Bottom of the lowest band, from local energies, in a body-centred cubic lattice with space group Ia3̄d

A particle in the infinite continuum has H = −∇² + V, where

V = −12 C₁
C₁ = sin 2x cos y sin z + cyclic

Lengths are in units of a/2π and energies of (2πħ/a)²/2m, for a cube of side a. Reciprocal vectors G = (h, j, l) have integer entries with h + j + l even, and |G|² = h² + j² + l². Bound the least energy E₀, which is measured from V's mean. “+ cyclic” adds the two images, under x → y → z → x, of all the terms before it in its sum.

Bounds are rounded outwards (lower ones down, upper ones up). Percentages come from the printed numbers.

Term by term V ≥ −(12×3) = −36, and subdividing the cell proves V ≥ v = −18.1. To improve on E₀ ≥ −18.1, write H = (∇ + ∇S)†·(∇ + ∇S) + ε, with S real and periodic. Here ε = V + ∇²S − |∇S|² is the local energy of exp(−S). The first term is nonnegative and annihilates exp(−S), so min ε ≤ E₀ ≤ max ε (Barta).

Build S from C₁. Each symmetrized wave C below has −∇²C = tC, so its coefficient in ∇Cᵢ·∇Cⱼ is that in CᵢCⱼ times (tᵢ + tⱼ − t)/2.

wave | t | size at most
C₁ | 6 | 3
C₂ = cos(2x + 2y) + cos(2x − 2y) + cyclic | 8 | 6
C₃ = sin 3x sin 2y cos z − cos 3x sin y sin 2z + cyclic | 14 | 6
C₄ = cos 4x + cos 4y + cos 4z | 16 | 3
C₅ = cos 4x cos 2y − cos 4x cos 2z + cyclic | 20 | 6
C₆ = cos 3x sin 3y sin 2z + cyclic | 22 | 3
C₇ = cos 4x cos 2y cos 2z + cyclic | 24 | 3

C₁² = 3/8 + (1/4) C₁ − (1/16) C₂ + (1/4) C₃ − (1/8) C₄ − (1/8) C₅ − (1/4) C₆ + (1/8) C₇, so |∇C₁|² = 9/4 + (3/4) C₁ − (1/8) C₂ − (1/4) C₃ + (1/4) C₄ + (1/2) C₅ + (5/4) C₆ − (3/4) C₇

For S = s₁C₁, ε has mean −2.25 s₁², and its terms include C₁ times −12 − 6 s₁ − 0.75 s₁².

The coefficient −2 would make ∇²S cancel V. Tuned for a term-by-term estimate, S = −0.55 C₁ gives
ε = −0.680625 − 8.926875 C₁ + 0.0378125 C₂ + 0.075625 C₃ − 0.075625 C₄ − 0.15125 C₅ − 0.378125 C₆ + 0.226875 C₇.
The waves add up to at most 30.411 in size, so E₀ ≥ −31.10, which is no better than v.

Tuned for the true minimum, S = −1.1 C₁ gives
ε = −2.7225 − 6.3075 C₁ + 0.15125 C₂ + 0.3025 C₃ − 0.3025 C₄ − 0.605 C₅ − 1.5125 C₆ + 0.9075 C₇.
Subdivision proves −8.88 ≤ ε ≤ 5.5 everywhere.

Since min ε is concave in S, it can be maximized numerically, and then proved by subdivision. The listed waves join S in order of their terms' sizes in the last ε above. The shortfall is measured from the upper end of −7.245 ≤ E₀ ≤ −7.244, which Ritz's method and a Schur complement give in 687 fully symmetric functions (the ground state is positive, so it has that symmetry).

waves in S | rounded coefficient of C₁ | E₀ ≥ | relative shortfall | time
C₁ | −1.1 | −8.88 | 23% | 2.7 s
+ C₅, C₆ | −1.3 | −8.20 | 13% | 0.6 s
+ C₂, C₃, C₄, C₇ | −1.4 | −7.80 | 7.7% | 0.7 s

Second-order perturbation theory gives −12²×(3/8)/6 ≈ −9.000, which is provably too low, by about 24% of |E₀|.

Scale V by λ, and compare the first row's bound and relative shortfall with those of the Schur complement on the 2 functions of least t, which lowers λV among the rest to a floor proved afresh for each λ. Barta's bounds use the unrounded coefficients.

λ | E₀ at most | floor of λV | rounded coefficient in S | Barta | Schur
0.25 | −0.5985 | −4.51 | −0.43 | −1.039 (74%) | −0.6073 (1.5%)
1 | −7.244 | −18.1 | −1.1 | −8.88 (23%) | −11.15 (54%)
4 | −48.0 | −72.1 | −2.4 | −51.7 (7.7%) | −72.1 (50%)
16 | −238.6 | −289 | −4.9 | −245.7 (3.0%) | −328 (37%)

Barta's bound is the higher only at λ = 1, 4 and 16.